Ising model on the AlB₂-type lattice, with J₁, J₂, J₃, J₃′ and J₄′

The infinite AlB₂-type lattice consists of the integer points (x, y, z) with z even and x − y divisible by 3 (type A), or z odd and x − y not divisible by 3 (type B), with metric R² = 2x² + 2xy + 2y² + z². Each site has a spin σ = ±1, and H = Σ J σᵢσⱼ, counting each pair once, with couplings labelled by symmetry class.

class | R² | example | pairs per site
1 | 2 | (1,0,1) to (0,1,1), B–B | 1
2 | 3 | (0,0,0) to (1,0,1), A–B | 4
3 | 4 | (1,0,−1) to (1,0,1), B–B | 2/3
3′ | 4 | (0,0,0) to (0,0,2), A–A | 1/3
4′ | 6 | (2,0,1) to (0,1,1), B–B, Δz = 0 | 2

Bound the ground-state energy per site, E₀, for (J₁, J₂, J₃, J₃′, J₄′) = (6, 1, −4, 5, 6), (3, −1, 2, −2, 1), (3, 2, 1, 1, 1) and (5, 3, 3, −4, 1).

With spatial averages C = ⟨σᵢσⱼ⟩, the energy per site is E = J₁C₁ + 4J₂C₂ + (2/3)J₃C₃ + (1/3)J₃′C₃′ + 2J₄′C₄′. An inequality that holds in every state of a small cluster can be averaged over all the cluster's symmetry images. That makes it a linear constraint on these moments in any configuration, periodic or not. Below, a, b, c, … are the values on a cluster's sites, in order, and brackets give the classes of their pairs. Each step adds a constraint that the last optimum violates, and minimizes E again. The steps were picked from a wider search, with the final certificate known.

For (6, 1, −4, 5, 6), E = 6C₁ + 4C₂ − (8/3)C₃ + (5/3)C₃′ + 12C₄′. Term by term, E ≥ −79/3 at the moments (C₁, C₂, C₃, C₃′, C₄′) = (−1, −1, 1, −1, −1).
On the equilateral triangle a (2,0,1), b (0,1,1), c (1,2,1) [all pairs in class 4′], ⟨(a+b+c)²⟩ = 3 + 6C₄′ ≥ 1, as the sum is odd, so L₁ = 1 + 3C₄′ ≥ 0. It was −2 at the last optimum; now linear programming gives E ≥ −55/3 at (−1, −1, 1, −1, −1/3).
On the triangle a (1,0,1), b (2,0,1), c (0,1,1) [ab, ac in class 1; bc in 4′], (a+b+c)² ≥ 1 gives L₂ = 1 + 2C₁ + C₄′ ≥ 0. It was −4/3; now E ≥ −43/3 at (−1/3, −1, 1, −1, −1/3).
On (0,0,0), (1,0,1), (0,0,2) [ab, bc in 2; ac in 3′], (a+b+c)² ≥ 1 gives L₃ = 1 + 2C₂ + C₃′ ≥ 0. It was −2; now E ≥ −11 at (−1/3, −1, 1, 1, −1/3).
On (0,0,0), (1,0,1), (0,1,1) [bc in 1; ab, ac in 2], (a+b+c)² ≥ 1 gives L₄ = 1 + C₁ + 2C₂ ≥ 0. It was −4/3; now E ≥ −95/9 at (−1/3, −1/3, 1, −1/3, −1/3).
On a (0,0,0), b (1,0,1), c (−1,1,1), d (0,1,1), e (0,0,2) [bd, cd in 1; ab, ac, ad, be, ce, de in 2; ae in 3′; bc in 4′], ⟨(a+b+c+d+e)²⟩ = 5 + 4C₁ + 12C₂ + 2C₃′ + 2C₄′ ≥ 1, so L₅ = 2 + 2C₁ + 6C₂ + C₃′ + C₄′ ≥ 0. It was −4/3; now E ≥ −31/3 at (−1/3, 0, 1, −1, −1/3).
The certificate is E + 31/3 = 3L₁ + (7/3)L₂ + (2/3)L₅ + (8/3)(1 − C₃) + (1 + C₃′), in which no term is negative. From above, a search of periodic cells suggests σ = −1 only at (0,0,0), (0,3,0), (1,0,1), (0,1,1), (1,0,3), (0,1,3), with periods (1,1,0), (0,0,4), (3,−3,0) (12-site cell). Per cell 8 of 12, 24 of 48, 0 of 8, 4 of 4 and 16 of 24 pairs are antiparallel, which matches the optimum, so E₀ = −31/3.
Relative to the ordering energy (a uniformly random configuration’s energy minus this one’s), 31/3, the gap went 155%, 77%, 39%, 6.5%, 2.2%, 0, and dropping one constraint reopens it to 58% (L₁), 30% (L₂) or 2.2% (L₅). For general couplings the multipliers are (4J₄′ − J₁)/6 on L₁, (3J₁ − 4J₂)/6 on L₂, 2J₂/3 on L₅, −2J₃/3 on (1 − C₃) and (J₃′ − 2J₂)/3 on (1 + C₃′). Varying J₃′ alone, the proof holds for J₃′ ≥ 2. Below 2 the structure is beaten by σ = −1 only where x + y ≡ 0 mod 2 (6-site cell), with moments (−1/3, −1/3, 1, 1, −1/3).

For (3, −1, 2, −2, 1), E = 3C₁ − 4C₂ + (4/3)C₃ − (2/3)C₃′ + 2C₄′. With L₁ to L₅, E ≥ −23/3 at (−1/3, 1, −1, 1, −1/3).
On the sites of L₄, (b+c−a)² ≥ 1 gives L₆ = 1 + C₁ − 2C₂ ≥ 0. It was −4/3; now E ≥ −5 at (−1/3, 1/3, −1, 1, −1/3).
On (1,0,−1), (0,0,0), (1,0,1) [ab, bc in 2; ac in 3], (a−b+c)² ≥ 1 gives L₇ = 1 − 2C₂ + C₃ ≥ 0. It was −2/3; now E ≥ −37/9 at (−1/3, 1/3, −1/3, 1, −1/3).
On a (1,0,−1), b (0,1,−1), c (0,0,0), d (1,1,0), e (1,−1,1), f (1,0,1), g (2,0,1), k (0,1,1), add these lines, whose means follow the arrows:
  10fk + 6ab + 4(ef + fg) → 24C₁
  −3(ac + ad + bc + bd + cf + ck + df + dk) → −24C₂
  6bk + 2af → 8C₃
  4(eg + ek + gk) → 12C₄′
  6bf + 2ak − 4(ae + ag) → 0, in a further class 4, with R² = 6
Over 2⁸ states the least sum is −20, so L₈ = 5 + 6C₁ − 6C₂ + 2C₃ + 3C₄′ ≥ 0. It was −2/3; now E ≥ −19/5 at (−1/5, 2/5, −1/5, 1, −1/3).
On a (0,1,−1), b (2,−1,0), c (0,0,0), d (1,1,0), e (1,−1,1), f (1,0,1), g (2,0,1), k (0,1,1), add:
  4(ef + fg + fk) → 12C₁
  −(ce + cf + ck + df + dg + dk) − 2(be + bf + bg) → −12C₂
  2ak → 2C₃
  4(eg + ek + gk) → 12C₄′
  2ab − (cg + de) → 0, in a further class 6, with R² = 9
Over 2⁸ states the least sum is −10, so L₉ = 5 + 6C₁ − 6C₂ + C₃ + 6C₄′ ≥ 0. It was −4/5; now E ≥ −11/3 at (−1/3, 1/3, −1/3, 1, −1/9).
The certificate is E + 11/3 = (1/2)L₇ + (1/3)L₈ + (1/6)L₉ + (2/3)(1 − C₃′). Take σ = −1 only where 2x + 2y + z ≡ 1 mod 4 (6-site cell). Per cell 4 of 6, 12 of 24, 4 of 4, 0 of 2 and 8 of 12 pairs are antiparallel, and the moments are (−1/3, 0, −1, 1, −1/3), so E₀ = −11/3.
Relative to the ordering energy, 11/3, the gap went 109%, 36%, 12%, 3.6%, 0, and dropping one constraint reopens it to 18% (L₇), 4.5% (L₈) or 3.6% (L₉). The simpler choice of σ = −1 only where x − y ≡ 1 mod 3 (3-site cell) has moments (−1, 0, 1, 1, 1), so the certificate's nonzero terms are L₇ = 2, L₈ = 4 and L₉ = 6, and it lies (1/2)·2 + (1/3)·4 + (1/6)·6 = 10/3 above the lower bound.

For (3, 2, 1, 1, 1), E = 3C₁ + 8C₂ + (2/3)C₃ + (1/3)C₃′ + 2C₄′. With L₁ to L₉, E ≥ −14/3 at (−1/3, −1/3, −1, 1, −1/3).
On the sites of L₇, (a+b+c)² ≥ 1 gives L₁₀ = 1 + 2C₂ + C₃ ≥ 0. It was −2/3; now E ≥ −38/9 at (−1/3, −1/3, −1/3, 1, −1/3).
On the sites of L₉, add:
  3(ef + fg) + 2fk → 8C₁
  2(ac + ad + be + bf + bg + ck + dk) + ce + cf + df + dg → 18C₂
  2ak → 2C₃
  3eg + 2(ek + gk) → 7C₄′
  2cd − (bc + bd) → 0, in a further class 4″, with R² = 6
  cg + de − 2ab → 0, in class 6
Over 2⁸ states the least sum is −9, so L₁₁ = 9 + 8C₁ + 18C₂ + 2C₃ + 7C₄′ ≥ 0. It was −8/3; now E ≥ −11/3 at (0, −1/2, 0, 1, 0).
The certificate is E + 11/3 = (1/4)L₄ + (13/24)L₅ + (1/4)L₁₀ + (5/24)L₁₁ + (5/24)(1 − C₃′). Take σ = −1 only at (1,0,1), (2,0,1), (0,1,1), (0,2,1), (1,0,3), (0,1,3), with periods (1,1,2), (1,1,−2), (−3,3,2) (12-site cell). Per cell 6 of 12, 36 of 48, 4 of 8, 0 of 4 and 12 of 24 pairs are antiparallel, which matches the optimum, so E₀ = −11/3.
Relative to the ordering energy, 11/3, the gap went 27%, 15%, 0, and dropping one constraint reopens it to 3.0% (L₄), 17% (L₅), 9.1% (L₁₀) or 15% (L₁₁). As C₁ = (7/4)L₄ − (7/8)L₅ − (1/4)L₁₀ + (1/8)L₁₁ − (7/8)(1 − C₃′), any configuration within ε of E₀ has −(21/5)ε ≤ C₁ ≤ 7ε.

For (5, 3, 3, −4, 1), E = 5C₁ + 12C₂ + 2C₃ − (4/3)C₃′ + 2C₄′. With L₁ to L₁₁, E ≥ −301/39 at (−7/13, −3/13, −7/13, 1, 1/13).
On the sites of L₈, add:
  10fk + 6ab + 4(ef + fg) → 24C₁
  3(ac + ad + bc + bd + cf + ck + df + dk) → 24C₂
  6bk + 2af → 8C₃
  4(eg + ek + gk) → 12C₄′
  6bf + 2ak − 4(ae + ag) → 0, in class 4
Over 2⁸ states the least sum is −20, so L₁₂ = 5 + 6C₁ + 6C₂ + 2C₃ + 3C₄′ ≥ 0. It was −6/13; now E ≥ −367/48 at (−7/16, −9/32, −7/16, 1, 1/16).
On a (1,0,−1), b (0,1,−1), c (2,−1,0), d (0,0,0), e (1,1,0), f (1,−1,1), g (1,0,1), k (2,0,1), l (0,1,1), add:
  3(fg + gk + gl) + ab → 10C₁
  2(bd + be + cg + dg + dl + eg + el) + ad + ae + cf + ck + df + ek → 20C₂
  ag + bl → 2C₃
  2(fk + fl + kl) → 6C₄′
  2de − (cd + ce) → 0, in class 4″
  dk + ef − 2bc → 0, in class 6
Over 2⁹ states the least sum is −10, so L₁₃ = 5 + 5C₁ + 10C₂ + C₃ + 3C₄′ ≥ 0. It was −1/4; now E ≥ −15/2 at (−1/2, −1/4, −1/2, 1, 1/6).
The certificate is E + 15/2 = (19/12)L₄ + (5/4)L₁₀ + (1/12)L₁₂ + (7/12)L₁₃ + (4/3)(1 − C₃′). Take σ = −1 only at (0,−2,1), (0,−1,1), (−1,0,1), (1,0,1), (0,1,1), (2,1,1), (0,2,1), (1,3,1), (2,3,1), (0,1,3), with periods (0,0,4), (3,0,2), (−2,4,0) (24-site cell). Per cell 18 of 24, 60 of 96, 12 of 16, 0 of 8 and 20 of 48 pairs are antiparallel, which matches the optimum, so E₀ = −15/2.
Relative to the ordering energy, 15/2, the gap went 2.9%, 1.9%, 0, and dropping one constraint reopens it to 11% (L₄), 20% (L₁₀), 0.44% (L₁₂) or 1.9% (L₁₃). For general couplings the multipliers are (9J₁ + 6J₂ − 2J₃ − 38J₄′)/12 on L₄, (2J₂ + 2J₃ − J₁ − 2J₄′)/4 on L₁₀, (3J₁ − 6J₂ + 2J₃ − 2J₄′)/12 on L₁₂, (6J₂ + 10J₄′ − 3J₁ − 2J₃)/12 on L₁₃ and −J₃′/3 on (1 − C₃′). Varying J₂ alone, the proof holds for 11/6 ≤ J₂ ≤ 19/6. Below 11/6 the structure is beaten by σ = +1 only where 4x − 4y + 3z ≡ 1, 11 mod 12 (6-site cell), with moments (−1, 0, −1, 1, 1). Above 19/6 it is beaten by σ = −1 only at (1,0,1), (2,0,1), (0,1,1), (0,2,1), (1,0,3), (0,1,3), with periods (1,1,2), (1,1,−2), (−3,3,2) (12-site cell), with moments (0, −1/2, 0, 1, 0).

The searches whose results were kept took 0.8 s.